The saturation field of the spin-1 Heisenberg comb with single-ion anisotropy

Each cell n ∈ ℤ has spins aₙ and bₙ of length 1 (ħ = 1), and

H = H₀ − h Sᶻ_total, with H₀ = Σₙ [−aₙ·aₙ₊₁ + aₙ·bₙ − (aᶻₙ)² − (bᶻₙ)²].

Bracket h_sat, the least h at which the polarized state is a ground state.

Bounds and percentage ranges are rounded outwards (lower ends down, upper ends up). Excesses come from the printed numbers.

The polarized state has ⟨H₀⟩ = −3 × 1 + 1 = −2 per cell. A magnon (one spin lowered by a step) of momentum k costs an eigenvalue of h + T, where the Hermitian matrix T has

T_aa = 2 − 2 cos k, T_bb = 0, T_ab = 1.

With u = cos k, det(h + T) = h² − 2uh + 2h − 1. This is (h − 1)(h + 1) at k = 0 and h² + 4h − 1 at k = π. Over all k, the largest root in h occurs at k = 0. Below it a magnon lowers the energy, so h_sat ≥ h₁ = 1, where det(h + T) = −2(u − 1).

For each spin let ν = s − Sᶻ and β = S⁺/√(2s). Then, summing the quadratic form over sites, H = const + β†(h + T)β + V, with

V = Σₙ [−ν(aₙ)ν(aₙ₊₁) + ν(aₙ)ν(bₙ) + h ν(aₙ)(ν(aₙ) − 1)/2 + (h − 2) ν(bₙ)(ν(bₙ) − 1)/2].

At h = 1, with |A|² = A†A, β†(h + T)β = Σₙ [(1/2) |a⁺ₙ − a⁺ₙ₊₁|² + (1/2) |a⁺ₙ + b⁺ₙ|²]. Magnons attract through ν(aₙ)ν(aₙ₊₁) and ν(bₙ)(ν(bₙ) − 1), so h₁ might not suffice.

N magnons that change H₀ by E prove h_sat ≥ −E/N. A site named twice is lowered twice. On Bloch sums of the magnon pairs a₁b₁, a₁b₂, b₁b₁ and b₁a₂ with momentum 0, H₀ changes by [[3, −1, 1, −1], [−1, 2, 0, 0], [1, 0, −2, 0], [−1, 0, 0, 2]], with lowest level at most −2.2111, so h_sat ≥ 1.1055, above h₁. Each row below limits the span from the first magnon to the last, in sites ordered a₁, b₁, a₂, …, which cramps the larger N.

N | greatest span | states | momentum | mean span | h_sat ≥ | above h₁?
2 | 48 | 98 | 0 | 0.4 | 1.1341 | yes
3 | 24 | 648 | 0 | 9.3 | 1.0862 | yes
4 | 12 | 860 | 0 | 5.8 | 1.1288 | yes
5 | 8 | 756 | 0 | 5.2 | 1.0491 | yes
6 | 6 | 432 | 0 | 4.0 | 1.1099 | yes

The two magnons favour b₁b₁ (83%), a₁b₁ (6.0%) and a₁b₂ (1.7%), with the rest spread over other configurations.

From above, H is the sum of the translates of

K = −a₁·a₂ + a₁·b₁ − (1/2) [(aᶻ₁)² + (aᶻ₂)²] − (bᶻ₁)² − h[(1/2) (aᶻ₁ + aᶻ₂) + bᶻ₁],

whose polarized state lies below all its states with 1, 2, 3 and 4 magnons beyond h ≈ 1.3723, 1.345, 1.019 and 1.134 respectively (no larger number needs more than the highest of these), so h_sat ≤ 1.373. Longer runs of sites, and added terms that cancel between translates, give these upper bounds:

best cluster tried of each length | equal shares | best terms added | excess over 1.1341 | time
a₁b₁a₂ | 1.373 | 1.188 | 4.8% | 0.07 s
a₁…b₂ | 1.174 | 1.174 | 3.5% | 0.1 s
a₁…a₃ | 1.315 | 1.161 | 2.4% | 0.2 s
a₁…b₃ | 1.159 | 1.156 | 1.9% | 1 s

So 1.1341 ≤ h_sat ≤ 1.156, which exceeds h₁ by 13.4 to 15.6%. The lower bound comes from the row with N = 2 and greatest span 48, and the upper from the row a₁…b₃, by separate certificates that are not printed.

With coupling g on (aᶻₙ)² + (bᶻₙ)², and 2, 3 and 4 magnons kept within spans of only 32, 16 and 10 sites, which can understate or hide their binding:

g | h₁ | reached at | from 2 to 4 magnons | best upper bound on a₁…b₃
−0.25 | 1.75 | k = 0 | not needed | 1.7501
−0.5 | 1.5 | k = 0 | not needed | 1.5001
−1.5 | 0.5 | k = 0 | 1.0952 (N = 2) | 1.1000